The saturation field of a Heisenberg magnet on the infinite face-centred cubic lattice

Site i has spin sᵢ and spin vector Sᵢ (ħ = 1), for which its name also stands. Letters name the sites of a cell, subscripts give the cell's coordinates, and H is the sum of h over all translations. When −BΣᵢ Sᵢᶻ is added, the fully polarized state is a ground state exactly when B ≥ B*. Enclose B* for
  (a) h = a₀₀₀·a₁₀₀ + a₀₀₁·a₀₁₀ + 2a₀₀₀·a₀₁₀ + 2a₀₀₀·a₀₀₁ + 2a₀₁₀·a₁₀₀ + 2a₀₀₁·a₁₀₀, with all spins 1
  (b) h = 4a₀₀₀·a₁₀₀ + 4a₀₀₁·a₀₁₀ + 3a₀₀₀·a₀₁₀ + 3a₀₀₀·a₀₀₁ + 3a₀₁₀·a₁₀₀ + 3a₀₀₁·a₁₀₀, with all spins 1/2
  (c) h = a₀₀₀·a₁₀₀ + a₀₀₁·a₀₁₀ + a₀₀₀·a₀₁₀ + a₀₀₀·a₀₀₁ + a₀₁₀·a₁₀₀ + a₀₀₁·a₁₀₀, with all spins 1/2
  (d) h = a₀₀₀·a₁₀₀ + a₀₀₁·a₀₁₀ + a₀₀₀·a₀₁₀ + a₀₀₀·a₀₀₁ + a₀₁₀·a₁₀₀ + a₀₀₁·a₁₀₀, with all spins 3/2

(a) Put nᵢ = sᵢ − Sᵢᶻ ≥ 0 and let J be the couplings. Counted from the polarized state, the energy is Σ Jnᵢnⱼ + Σ (B − Σⱼ Jsⱼ)nᵢ plus the transverse exchange. With |A|² = A†A, that exchange is the cross part of W/2, where
  W = |a₀₀₀⁺ + a₀₁₀⁺|² + |a₀₀₀⁺ + a₀₀₁⁺|² + |a₁₀₀⁺ + a₀₁₀⁺|² + |a₁₀₀⁺ + a₀₀₁⁺|² + |a₀₀₀⁺ + a₁₀₀⁺ + a₀₁₀⁺ + a₀₀₁⁺|² + translates.
The rest of W is Σ κᵢSᵢ⁻Sᵢ⁺, and Sᵢ⁻Sᵢ⁺ = nᵢ(2sᵢ + 1 − nᵢ) ≤ 2sᵢnᵢ. Both W and Σ Jnᵢnⱼ are nonnegative and can be dropped. So no number of flips lowers the energy once B ≥ Σⱼ Jsⱼ + κᵢsᵢ at every site:
site | Σⱼ Jsⱼ | κᵢ | field
a | 20 | 1 + 1 + 1 + 1 + 1 + 1 + 1 + 1 + 1 + 1 + 1 + 1 = 12 | 32
So B* ≤ 32.

One magnon, made by Σ uᵢSᵢ⁻, lowers the energy if B < Σ Jsᵢsⱼ(uᵢ − uⱼ)²/Σ sᵢuᵢ². With u = (1), changing sign from cell to cell along y and z,
  B* ≥ [8·2²]/[1²] = 32. The bounds meet, so B* = 32.

(b) Now
  W = |a₀₀₀⁺ + a₁₀₀⁺|² + |a₀₁₀⁺ + a₀₀₁⁺|² + 3|a₀₀₀⁺ + a₁₀₀⁺ + a₀₁₀⁺ + a₀₀₁⁺|² + translates.
It is enough that B reach these fields:
site | Σⱼ Jsⱼ | κᵢ | field
a | 20 | 1 + 1 + 1 + 1 + 3 + 3 + 3 + 3 = 16 | 28
So B* ≤ 28.

With u = (1), changing sign from cell to cell along x and z,
  B* ≥ [(7/2)·2²]/[(1/2)·1²] = 28. The bounds meet, so B* = 28.

(c) Now
  W = |a₀₀₀⁺ + a₁₀₀⁺ + a₀₁₀⁺ + a₀₀₁⁺|² + translates.
It is enough that B reach these fields:
site | Σⱼ Jsⱼ | κᵢ | field
a | 6 | 1 + 1 + 1 + 1 = 4 | 8
So B* ≤ 8.

With u = (1), changing sign from cell to cell along y and z,
  B* ≥ [2²]/[(1/2)·1²] = 8. The bounds meet, so B* = 8.

(d) Now
  W = |a₀₀₀⁺ + a₁₀₀⁺ + a₀₁₀⁺ + a₀₀₁⁺|² + translates.
It is enough that B reach these fields:
site | Σⱼ Jsⱼ | κᵢ | field
a | 18 | 1 + 1 + 1 + 1 = 4 | 24
So B* ≤ 24.

With u = (1), changing sign from cell to cell along y and z,
  B* ≥ [9·2²]/[(3/2)·1²] = 24. The bounds meet, so B* = 24.